Moment bounds for a linear bridge between formally t₂g² and t₂g⁵ ions

The cluster has eight orbitals and 11 electrons, with model parameters in eV:
- ion A: orbitals xz, yz and xy at ε = 1.8, with xz and yz raised by 1; U = 4, J = 0.8
- ligand L: orbitals x and y at ε = −6; U = 4, J = 1.2
- ion B: orbitals xz, yz and xy at ε = −7.5, with xy raised by 1; U = 4, J = 0.8
Each atom has Σ εᵢnᵢ + U Σ nᵢ↑nᵢ↓, plus Kanamori's (U − 5J/2)nᵢnⱼ − 2J Sᵢ·Sⱼ + J(c†ᵢ↑c†ᵢ↓cⱼ↓cⱼ↑ + h.c.) for each pair of its orbitals. The hopping −t Σσ (c†ᵢσ cⱼσ + h.c.) has t = 0.9 for A(xz)–L(x), A(yz)–L(y), B(xz)–L(x) and B(yz)–L(y).

E(S) is this finite model's lowest energy with total spin S, measured from −18.3 eV, the rounded minimum without hopping. Do high-degree operators on single atoms or bilinears between atoms give the better lower bound?

Bounds are rounded outwards (lower ones down, upper ones up). Gaps and percentages come from the printed numbers, and those marked ≤ are rounded up.

Writing n(s) for n electrons with spin s, the interacting atoms have these lowest energies at and near their fillings:
- A: 1(1/2) at 1.8; 2(0) at 7.2; 2(1) at 6.2; 3(1/2) at 14.119; 3(3/2) at 12.2
- L: 2(0) at −9.2; 2(1) at −11.6; 3(1/2) at −12; 4(0) at −12
- B: 4(0) at −14.4; 4(1) at −15.4; 5(1/2) at −12.5; 6(0) at −7

Without hopping, a lowest state has 2(1) on A, 4(0) on L and 5(1/2) on B, at 6.2 − 12 − 12.5. With it, numerical eigenvectors give E(1/2) ≤ −0.33404, E(3/2) ≤ −0.33353 and E(5/2) ≤ 2.7108. For certified lower bounds we minimize ⟨H⟩ over symmetric moments that make ⟨X†Y⟩ positive semidefinite for X and Y in one list for the whole cluster, in a state annihilated by Σnᵢ − 11, by the total Sᶻ − S and S⁺, and by operators that lead to an impossible sector. The list always has 1, c, c† and the bilinears within each atom.

One route adds the bilinears between atoms, which gives the D, Q and G conditions. The other makes each interacting atom's density matrix positive, and adds the spin-½ parts of its cubic operators c†cc and quintic ones c†c†ccc, with adjoints, in which just one orbital, a hopping one, appears an odd number of times. For example, with A's orbitals numbered in order, the commutator of c₁↑ with that atom's energy is 2.8c₁↑ + 4n₁↓c₁↑ + 1.6n₂↑c₁↑ + 2.4n₂↓c₁↑ − 0.8S⁻₂c₁↓ + 0.8c†₁↓c₂↓c₂↑ + 1.6n₃↑c₁↑ + 2.4n₃↓c₁↑ − 0.8S⁻₃c₁↓ + 0.8c†₁↓c₃↓c₃↑. Spin dressing adds Sᶻc↑ + S⁻c↓, with an ion's spin and another atom's hopping electron.

constraints | moments for each S | seconds | E(1/2) ≥ | E(3/2) ≥ | gap/|E(1/2)|
atomic density matrices | 235, 235 | 0.8 | −0.519 | −0.3764 | 55%
those + cubic | 517, 517 | 1.3 | −0.4030 | −0.3355 | 21%
those + cubic + quintic | 2659, 2659 | 37 | −0.3836 | −0.3351 | 15%
DQG | 366, 366 | 0.9 | −0.3365 | −0.33359 | 0.74%
DQG + atomic density matrices | 445, 445 | 1.8 | −0.3365 | −0.33357 | 0.74%
both routes | 2797, 2797 | 52 | −0.33496 | −0.33355 | 0.28%
both + spin dressing | 3209, 3209 | 78 | −0.33481 | −0.33355 | 0.23%

For the doublet, which hopping takes down to −0.334 eV, the atomic route leaves 20 times the gap that DQG does. The trial states put the quartet 0.51 meV above the doublet, and the table proves at least 0.49 meV. These are some uncertified optimal moments for S = 1/2, each rounded on its own, where a hop is Σσ (c†c + h.c.).

mean of | first row | with cubic | DQG | last row | trial state, symmetrized
electrons in A(xz) | 0.500 | 0.506 | 0.525 | 0.524 | 0.524
electrons in A(xy) | 1.000 | 1.000 | 1.000 | 1.000 | 1.000
electrons in L(x) | 1.945 | 1.964 | 1.976 | 1.977 | 1.977
electrons in B(xz) | 1.955 | 1.993 | 1.999 | 1.999 | 1.999
electrons in B(xy) | 1.200 | 1.075 | 1.000 | 1.000 | 1.000
spin squared on A | 2.000 | 1.984 | 2.036 | 2.034 | 2.034
spin squared on B | 0.667 | 0.706 | 0.753 | 0.753 | 0.753
hop A(xz)–L(x) | 0.576 | 0.456 | 0.365 | 0.363 | 0.362
hop L(x)–B(xz) | 0.099 | 0.029 | 0.011 | 0.010 | 0.010
spin product of A and B | −0.932 | −0.940 | −1.002 | −1.002 | −1.002

Scaling every hopping changes the comparison as follows.

S | factor | E(S) ≤ | with cubic | gap | DQG | gap
1/2 | 0.25 | −0.020818 | −0.0234 | 12% | −0.020888 | 0.34%
1/2 | 0.5 | −0.08333 | −0.0949 | 14% | −0.08369 | 0.43%
1/2 | 2 | −1.9566 | −2.123 | 8.5% | −1.9664 | 0.50%
1/2 | 4 | −8.2223 | −8.451 | 2.8% | −8.2398 | 0.21%
3/2 | 0.25 | −0.020816 | −0.020828 | ≤0.06% | −0.020817 | ≤0.01%
3/2 | 0.5 | −0.083302 | −0.08344 | 0.17% | −0.083306 | ≤0.01%
3/2 | 2 | −1.32599 | −1.3652 | 3.0% | −1.32692 | 0.070%
3/2 | 4 | −5.5646 | −5.881 | 5.7% | −5.5672 | 0.047%